Seven strictly correlated electrons in a row of three model atoms

On a continuous line, the density ρ is a sum of normalized peaks, with weights 2.25 for exp(−1.5|x|), 1.75 for exp(−|x − 4|) and 3 for exp(−2|x − 7|). Pairs at distance d repel with w = exp(−d/2). V is the least mean repulsion of any plan, a joint distribution of the seven positions with density ρ.

Bounds on the repulsion are rounded outwards (lower ones down, upper ones up). Gaps come from the printed numbers.

Let N(x) be the mean number to the left of x. For falling, convex w, Seidl's plan is optimal (Colombo, De Pascale and Di Marino): draw t uniformly from (0, 1), and put the electrons where N(x) = t, t + 1, t + 2, t + 3, t + 4, t + 5 and t + 6. It keeps the count in every interval as steady as whole numbers allow. Here the electrons' territories meet at x = −0.09, 0.90, 3.85, 5.82, 6.82 and 7.22.

To bound its energy, cut t into K equal slices. Since w is convex, a pair's mean repulsion in a slice is at least w at its mean distance (Jensen), and at most the chord of w there, drawn across all distances that the positions' ranges allow (w at the least, if they are unbounded). For K = 5, with the chords from unrounded positions:
t | ranges of the positions | mean positions | repulsion ≥ | ≤
0 to 0.2 | −∞ to −1.17, −0.09 to 0.04, 0.90 to 1.49, 3.85 to 4.09, 5.82 to 6.19, 6.82 to 6.91, 7.22 to 7.33 | −1.84, −0.03, 1.16, 3.97, 6.02, 6.87, 7.28 | 4.74 | 5.14
0.2 to 0.4 | −1.17 to −0.70, 0.04 to 0.17, 1.49 to 2.42, 4.09 to 4.37, 6.19 to 6.43, 6.91 to 6.98, 7.33 to 7.48 | −0.909, 0.102, 1.943, 4.221, 6.317, 6.945, 7.404 | 5.10 | 5.19
0.4 to 0.6 | −0.70 to −0.43, 0.17 to 0.34, 2.42 to 3.11, 4.37 to 4.74, 6.43 to 6.59, 6.98 to 7.05, 7.48 to 7.69 | −0.558, 0.254, 2.795, 4.546, 6.515, 7.015, 7.578 | 5.29 | 5.35
0.6 to 0.8 | −0.43 to −0.24, 0.34 to 0.57, 3.11 to 3.54, 4.74 to 5.27, 6.59 to 6.72, 7.05 to 7.13, 7.69 to 8.05 | −0.33, 0.45, 3.34, 4.99, 6.66, 7.09, 7.85 | 5.37 | 5.44
0.8 to 1 | −0.24 to −0.09, 0.57 to 0.90, 3.54 to 3.85, 5.27 to 5.82, 6.72 to 6.82, 7.13 to 7.22, 8.05 to ∞ | −0.16, 0.72, 3.70, 5.55, 6.77, 7.17, 8.59 | 5.13 | 5.64

Averaging over the slices, with the last upper bound standing for V in gap/V:
K | V ≥ | V ≤ | gap/V | time
1 | 5.03 | 7.82 | 54% | 0.02 s
2 | 5.09 | 6.00 | 18% | 0.02 s
5 | 5.126 | 5.352 | 4.4% | 0.05 s
20 | 5.1457 | 5.1756 | 0.58% | 0.2 s
100 | 5.1485 | 5.1521 | 0.070% | 0.9 s
500 | 5.14893 | 5.14939 | 0.0089% | 4 s

The dual certificate is the Kantorovich potential u, whose slope at x is the leftward force from the other electrons when one is at x. With u(−∞) = 0, uncertified and from unrounded positions:
x | ρ | N(x) | the others | u′ | u
−3 | 0.020 | 0.013 | −0.1, 0.9, 3.9, 5.9, 6.8, 7.2 | 0.21 | 0.43
−2 | 0.086 | 0.058 | −0.1, 1.0, 3.9, 5.9, 6.8, 7.3 | 0.34 | 0.71
−1 | 0.38 | 0.257 | 0.1, 1.7, 4.2, 6.3, 6.9, 7.4 | 0.49 | 1.13
0 | 1.7 | 1.141 | −1.4, 1.3, 4.0, 6.1, 6.9, 7.3 | 0.14 | 1.60
1 | 0.42 | 2.043 | −2.2, −0.1, 3.9, 5.9, 6.8, 7.2 | −0.19 | 1.51
2 | 0.20 | 2.312 | −0.9, 0.1, 4.2, 6.3, 7.0, 7.4 | −0.02 | 1.39
3 | 0.34 | 2.560 | −0.5, 0.3, 4.7, 6.6, 7.0, 7.6 | 0.20 | 1.48
4 | 0.89 | 3.126 | −1.5, 0.0, 1.2, 6.1, 6.9, 7.3 | 0.17 | 1.72
5 | 0.38 | 3.705 | −0.3, 0.5, 3.4, 6.7, 7.1, 7.8 | 0.21 | 1.87
6 | 0.52 | 4.084 | −1.7, 0.0, 1.1, 4.0, 6.9, 7.3 | 0.33 | 2.17
7 | 3.0 | 5.456 | −0.6, 0.2, 2.7, 4.5, 6.5, 7.5 | −0.23 | 2.43
8 | 0.42 | 6.781 | −0.3, 0.5, 3.5, 5.2, 6.7, 7.1 | −0.78 | 1.70
9 | 0.061 | 6.967 | −0.1, 0.8, 3.8, 5.7, 6.8, 7.2 | −0.52 | 1.05

Moving the peaks, with their shapes fixed (K = 200):
centres | V ≥ | V ≤
0, 2, 3.5 | 8.1140 | 8.1159
0, 3, 5.25 | 6.3124 | 6.3141
0, 6, 10.5 | 3.9064 | 3.9078
0, 8, 14 | 3.3737 | 3.3750